Is there a bond in the 5gσ state of LiH³⁺?

An electron in ℝ³ has H = −½Δ − 3/r_A − 1/r_B in atomic units, with A and B fixed R apart. In ξ = (r_A+r_B)/R and η = (r_B−r_A)/R, the level that becomes 5g in the united atom, 5gσ, has axial angular momentum m = 0, no node in ξ and 4 nodes in η. With its energy E(R), does W = E + 3/R have a well, or dip under its limit at infinite R?

Bounds are rounded outwards (lower ones down, upper ones up), with the well's depth rounded down and distances after "good to" up. The percentage comes from the printed numbers.

1sσ, 2pσ, 3dσ, 4fσ and 5gσ never cross, so at large R they end at −9/2 (n = 1 on A), −9/8 (n = 2 on A), −1/2 (n = 1 on B), −1/2 (n = 3 on A) and −9/32 (n = 4 on A), 5gσ with parabolic numbers n₁ = 0, n₂ = 3. There W ≈ −9/32 + 2/R − 6/R² − 104/(3R³) (uncertified), which repels at long range through the charges 1 and 2 of the fragments.

With E = −2p²/R², 2r_Ar_B(H−E) is the sum of X = −∂(ξ²−1)∂ + p²(ξ²−1) − 4Rξ on ξ > 1 and Y = −∂(1−η²)∂ + p²(1−η²) − 2Rη on |η| < 1. X's lowest eigenvalue α and Y's fifth β grow with p and cancel at the level, so 5gσ lies above a trial energy exactly when α + β > 0 there. On Laguerre and Legendre series, X and Y are diagonal plus a sum of squares. Dropping the squares beyond a cut gives exact floors under α and β, and zeroing the coefficients beyond it gives ceilings.
An uncertified scan of the curve suggests three distances, and their energies the trial value W = −0.201567, where p² = 1.5R + 0.1007835R²:
R = 14, p² ≈ 40.754: α ≥ −47.17 and β ≥ 47.23, so α + β ≥ 0.06.
R = 15, p² ≈ 45.176: α ≤ −50.5659 and β ≤ 50.5657, so α + β ≤ −0.0002.
R = 16, p² ≈ 49.801: α ≥ −53.9594 and β ≥ 53.9598, so α + β ≥ 0.0004.
So W is under −0.201567 at 15 but above it at 14 and 16, and has a minimum between. Shorter cuts at N Laguerre and L Legendre terms show how many that takes:
N | L | W(14) ≥ | W(15) ≤ | W(16) ≥ | well? | time
2 | 8 | −0.3623487 | −0.1865068 | −0.4471214 | undecided | 5 ms
2 | 10 | −0.2105967 | −0.1993574 | −0.2188405 | undecided | 5 ms
2 | 12 | −0.2029810 | −0.2013841 | −0.2040237 | undecided | 5 ms
3 | 14 | −0.2008638 | −0.2015688 | −0.2015889 | undecided | 5 ms
3 | 16 | −0.2008601 | −0.2015696 | −0.2015677 | yes | 6 ms
4 | 16 | −0.2008548 | −0.2015702 | −0.2015636 | yes | 6 ms

Closer triples narrow it. W(15.4) is at least 7.2×10⁻⁶ under W(15.2) and 7.2×10⁻⁶ under W(15.6). W(15.38) is at least 1.2×10⁻⁷ under W(15.36) and 2.8×10⁻⁸ under W(15.4). So a minimum lies within 0.02 of 15.38, where W ≤ −0.2016055.

Here are more enclosures along 5gσ. The kinetic energy T, and W's slope, which the virial theorem gives as −(W+T)/R from unrounded values, are uncertified.
R | E | W + 9/32 | T | slope
9.2 | [−0.4574, −0.4573] | [0.1499, 0.1501] | 0.504 | −0.041
12 | [−0.44219, −0.44218] | [0.08906, 0.08907] | 0.296 | −0.0086
15.4 | [−0.396411, −0.396410] | [0.079644, 0.079646] | 0.202 | 5.0×10⁻⁶
16.5 | [−0.383350, −0.383349] | [0.079718, 0.079720] | 0.201 | 1.3×10⁻⁵
19 | [−0.36088, −0.36087] | [0.07826, 0.07828] | 0.227 | −0.0012
25 | [−0.3342, −0.3341] | [0.0670, 0.0672] | 0.263 | −0.0019
38 | [−0.3126, −0.3125] | [0.0475, 0.0477] | 0.275 | −0.0011

To cover the gaps between these points, note that the product RE falls as R grows, with slope −T. So a floor under E at R keeps W ≥ −0.20167 inwards as far as (RE + 3)/(−0.20167):
E(16.5) ≥ −0.38335 gives RW ≥ −3.325275, good to 16.489.
E(16.489) ≥ −0.38348 gives RW ≥ −3.32320172, good to 16.479.
E(16.479) ≥ −0.38359 gives RW ≥ −3.32117961, good to 16.469.
E(16.469) ≥ −0.3837 gives RW ≥ −3.3191553, good to 16.459.
E(16.459) ≥ −0.38381 gives RW ≥ −3.31712879, good to 16.449.
E(16.449) ≥ −0.38392 gives RW ≥ −3.31510008, good to 16.439.
E(16.439) ≥ −0.38403 gives RW ≥ −3.31306917, good to 16.429.
E(16.429) ≥ −0.38414 gives RW ≥ −3.31103606, good to 16.419.
E(16.419) ≥ −0.38425 gives RW ≥ −3.30900075, good to 16.408.
E(16.408) ≥ −0.38438 gives RW ≥ −3.30690704, good to 16.398.
In all, 304 steps reach 0, the shortest 0.0048 long at R = 15.4. W ≥ −0.20162 takes 760 steps (4.2 s).

So the least W for R ≤ 16.5 is in [−0.20162, −0.2016055], a gap of 20% of the depth 7.43×10⁻⁵ that comes next. Leaving the well outwards costs at least 7.43×10⁻⁵ hartree, as W(16.5) ≥ −0.2015312. Its bottom is at least 0.079 above −9/32, so this well is only metastable.